A sum of squares for eight Majorana fermions with eight couplings

The γᵢ are Hermitian, with γᵢγⱼ + γⱼγᵢ = 2δᵢⱼ, and act on 16 states, of both fermion parities. A string is a Hermitian product such as iγ₁γ₂, and squares to 1. Enclose the lowest eigenvalue E₀ of
  (a) H = 4iγ₁γ₈ − 3iγ₂γ₆ + 2γ₁γ₂γ₃γ₄ − 2γ₁γ₂γ₃γ₆ − γ₁γ₂γ₄γ₆ + γ₁γ₄γ₇γ₈ − 3γ₂γ₃γ₇γ₈ − 2γ₂γ₅γ₆γ₇
  (b) H = iγ₁γ₈ − iγ₂γ₆ + γ₁γ₂γ₃γ₄ − γ₁γ₂γ₃γ₆ + γ₁γ₂γ₄γ₆ + γ₁γ₄γ₇γ₈ − γ₂γ₃γ₇γ₈ − γ₂γ₅γ₆γ₇

Bounds are rounded outwards (lower ones down, upper ones up). Unless stated otherwise, percentages come from the rounded numbers as printed.

(a) Giving each term its own lowest eigenvalue, E₀ ≥ −18. The aim is to write the energy as a constant plus squares A†A, whose means cannot be negative. Take
  A₁ = 5 + 4iγ₁γ₈ + γ₁γ₂γ₃γ₄ − 2γ₁γ₂γ₃γ₆ − γ₁γ₂γ₄γ₆ − 2γ₂γ₃γ₇γ₈
    A₁² = 51 + 40iγ₁γ₈ + 10γ₁γ₂γ₃γ₄ − 20γ₁γ₂γ₃γ₆ − 10γ₁γ₂γ₄γ₆ − 20γ₂γ₃γ₇γ₈ + 4γ₁γ₄γ₇γ₈ − 8γ₁γ₆γ₇γ₈
  A₂ = 1 + 8γ₁γ₂γ₃γ₄ + 2γ₁γ₄γ₇γ₈ − 7iγ₁γ₃γ₄γ₆ − 2γ₂γ₃γ₄γ₆γ₇γ₈
    A₂†A₂ = 122 + 16γ₁γ₂γ₃γ₄ + 4γ₁γ₄γ₇γ₈ − 32γ₂γ₃γ₇γ₈ − 112iγ₂γ₆ + 32γ₁γ₆γ₇γ₈ + 8γ₁γ₂γ₃γ₆
  A₃ = 9γ₁γ₂γ₄γ₆ + 4γ₃γ₆ + 9γ₁γ₄γ₅γ₇ + 3γ₂γ₆γ₇γ₈
    A₃†A₃ = 187 + 72γ₁γ₂γ₃γ₄ − 162γ₂γ₅γ₆γ₇ + 54γ₁γ₄γ₇γ₈ − 24γ₂γ₃γ₇γ₈
Let W = 12A₁² + 3A₂†A₂ + A₃†A₃, and compare it with the energy term by term:
operator | coefficient in W | in 120H
iγ₁γ₈ | 12·40 = 480 | 480
iγ₂γ₆ | 3·(−112) = −336 | −360
γ₁γ₂γ₃γ₄ | 12·10 + 3·16 + 72 = 240 | 240
γ₁γ₂γ₃γ₆ | 12·(−20) + 3·8 = −216 | −240
γ₁γ₂γ₄γ₆ | 12·(−10) = −120 | −120
γ₁γ₄γ₇γ₈ | 12·4 + 3·4 + 54 = 114 | 120
γ₂γ₃γ₇γ₈ | 12·(−20) + 3·(−32) − 24 = −360 | −360
γ₂γ₅γ₆γ₇ | −162 | −240
γ₁γ₆γ₇γ₈ | 12·(−8) + 3·32 = 0 | 0
1 | 12·51 + 3·122 + 187 = 1165 | 0
So 120H = W − 1165 − 24iγ₂γ₆ − 24γ₁γ₂γ₃γ₆ + 6γ₁γ₄γ₇γ₈ − 78γ₂γ₅γ₆γ₇. As ⟨W⟩ ≥ 0 and no string's mean exceeds 1 in size, E₀ ≥ (−1165 − 24 − 24 − 6 − 78)/120 = −1297/120 ≥ −10.8084.

For an upper bound, start from the uniform mixture with iγ₂γ₆ = iγ₅γ₇ = 1, iγ₁γ₈ = −1. With c = cos θ and s = sin θ, U = exp(iθG/2) has U†PU = cP + i·sPG if P anticommutes with G. Apply U in turn for
  G = γ₁γ₂γ₃γ₇, c₁ = 12/13, s₁ = −5/13
  G = γ₂γ₃γ₆γ₈, c₂ = 12/13, s₂ = 5/13
  G = γ₁γ₃γ₄γ₆, c₃ = 40/41, s₃ = −9/41
Only products of the fixed strings have nonzero means in the starting state, so ⟨iγ₁γ₈⟩ = −c₁c₂c₃ = −5760/6929, ⟨iγ₂γ₆⟩ = c₁c₃ = 480/533, ⟨γ₁γ₂γ₃γ₄⟩ = c₁s₃ = −108/533, ⟨γ₁γ₂γ₃γ₆⟩ = c₁s₂c₃ = 2400/6929, ⟨γ₁γ₂γ₄γ₆⟩ = ⟨γ₁γ₄γ₇γ₈⟩ = 0, ⟨γ₂γ₃γ₇γ₈⟩ = −s₁c₂c₃ = 2400/6929, ⟨γ₂γ₅γ₆γ₇⟩ = c₃ = 40/41. This gives ⟨H⟩ = 4·(−5760/6929) − 3·(480/533) + 2·(−108/533) − 2·(2400/6929) − 3·(2400/6929) − 2·(40/41) ≤ −10.1151.

Hence −10.8084 ≤ E₀ ≤ −10.1151, a gap of 6.9% of the trial energy's depth below the spectrum's mean (at 0). Numerically (uncertified) E₀ ≈ −10.4753, so the upper bound has 52% of the slack. Of the unrounded lower bound's slack in the ground state, in shares rounded to add up, the squares in turn hold 27%, 6%, 12%, and the leftover terms 55%.

(b) Term by term, E₀ ≥ −8. Take
  A₁ = 5 − 4iγ₂γ₆ − γ₃γ₅γ₆γ₈ + γ₁γ₆γ₇γ₈
    A₁² = 43 − 40iγ₂γ₆ − 10γ₃γ₅γ₆γ₈ + 10γ₁γ₆γ₇γ₈ − 2γ₁γ₃γ₅γ₇
  A₂ = 5 − 8γ₂γ₅γ₆γ₇ − γ₁γ₃γ₅γ₇ + 2γ₃γ₅γ₆γ₈ + 2γ₁γ₃γ₄γ₅γ₆γ₇ + 4γ₁γ₂γ₄γ₅γ₆γ₈ + γ₂γ₃γ₄γ₆γ₇γ₈
    A₂†A₂ = 115 − 80γ₂γ₅γ₆γ₇ − 2γ₁γ₃γ₅γ₇ + 20γ₃γ₅γ₆γ₈ − 16γ₁γ₂γ₃γ₆ − 48γ₂γ₃γ₇γ₈ + 48γ₁γ₂γ₃γ₄ + 72γ₁γ₄γ₇γ₈ − 16γ₃γ₄γ₅γ₈ − 4γ₁γ₆γ₇γ₈ + 4γ₂γ₄γ₅γ₇ + 4γ₁γ₂γ₅γ₈
  A₃ = 2γ₁γ₂γ₃γ₄ + 8γ₁γ₄γ₇γ₈ − 2γ₂γ₃γ₇γ₈ − 5iγ₄γ₇ − γ₁γ₃γ₅γ₇ + 5γ₂γ₆γ₇γ₈ + 4γ₂γ₃γ₄γ₆γ₇γ₈
    A₃†A₃ = 139 − 32γ₂γ₃γ₇γ₈ + 8γ₁γ₄γ₇γ₈ − 4γ₂γ₄γ₅γ₇ − 16γ₁γ₆γ₇γ₈ + 32γ₁γ₂γ₃γ₄ + 80iγ₁γ₈ + 16γ₃γ₄γ₅γ₈ + 80γ₁γ₂γ₄γ₆ − 64γ₁γ₂γ₃γ₆ − 4γ₁γ₂γ₅γ₈
Let W = 2A₁² + A₂†A₂ + A₃†A₃:
operator | in W | in 80H
iγ₁γ₈ | 80 | 80
iγ₂γ₆ | 2·(−40) = −80 | −80
γ₁γ₂γ₃γ₄ | 48 + 32 = 80 | 80
γ₁γ₂γ₃γ₆ | −16 − 64 = −80 | −80
γ₁γ₂γ₄γ₆ | 80 | 80
γ₁γ₄γ₇γ₈ | 72 + 8 = 80 | 80
γ₂γ₃γ₇γ₈ | −48 − 32 = −80 | −80
γ₂γ₅γ₆γ₇ | −80 | −80
γ₃γ₅γ₆γ₈ | 2·(−10) + 20 = 0 | 0
γ₁γ₆γ₇γ₈ | 2·10 − 4 − 16 = 0 | 0
γ₁γ₃γ₅γ₇ | 2·(−2) − 2 = −6 | 0
γ₃γ₄γ₅γ₈ | −16 + 16 = 0 | 0
γ₂γ₄γ₅γ₇ | 4 − 4 = 0 | 0
γ₁γ₂γ₅γ₈ | 4 − 4 = 0 | 0
1 | 2·43 + 115 + 139 = 340 | 0
So 80H = W − 340 + 6γ₁γ₃γ₅γ₇. Thus E₀ ≥ (−340 − 6)/80 = −4.325.

For an upper bound, start from the uniform mixture with iγ₂γ₆ = iγ₅γ₇ = 1, iγ₁γ₈ = −1. Apply U in turn for
  G = γ₂γ₄γ₆γ₈, c₁ = 21/29, s₁ = −20/29
  G = iγ₁γ₂γ₄γ₅γ₆γ₈, c₂ = 21/29, s₂ = 20/29
  G = γ₂γ₃γ₆γ₈, c₃ = 15/17, s₃ = 8/17
  G = iγ₁γ₃γ₄γ₅γ₆γ₇, c₄ = 40/41, s₄ = 9/41
Then ⟨iγ₁γ₈⟩ = −c₁c₃c₄ = −12600/20213, ⟨iγ₂γ₆⟩ = c₄ = 40/41, ⟨γ₁γ₂γ₃γ₄⟩ = −c₂s₄ = −189/1189, ⟨γ₁γ₂γ₃γ₆⟩ = c₁s₃c₄ = 6720/20213, ⟨γ₁γ₂γ₄γ₆⟩ = s₁c₄ = −800/1189, ⟨γ₁γ₄γ₇γ₈⟩ = −s₂c₃c₄ = −12000/20213, ⟨γ₂γ₃γ₇γ₈⟩ = 0, ⟨γ₂γ₅γ₆γ₇⟩ = c₂c₄ = 840/1189. This gives ⟨H⟩ = −12600/20213 − 40/41 − 189/1189 − 6720/20213 − 800/1189 − 12000/20213 − 840/1189 ≤ −4.0633.

Hence −4.325 ≤ E₀ ≤ −4.0633, a gap of 6.4% of the trial energy's depth below the spectrum's mean (at 0). Numerically E₀ ≈ −4.2346, so the upper bound has 65% of the slack. The squares hold 16%, 26%, 20%, and the leftover terms 38%.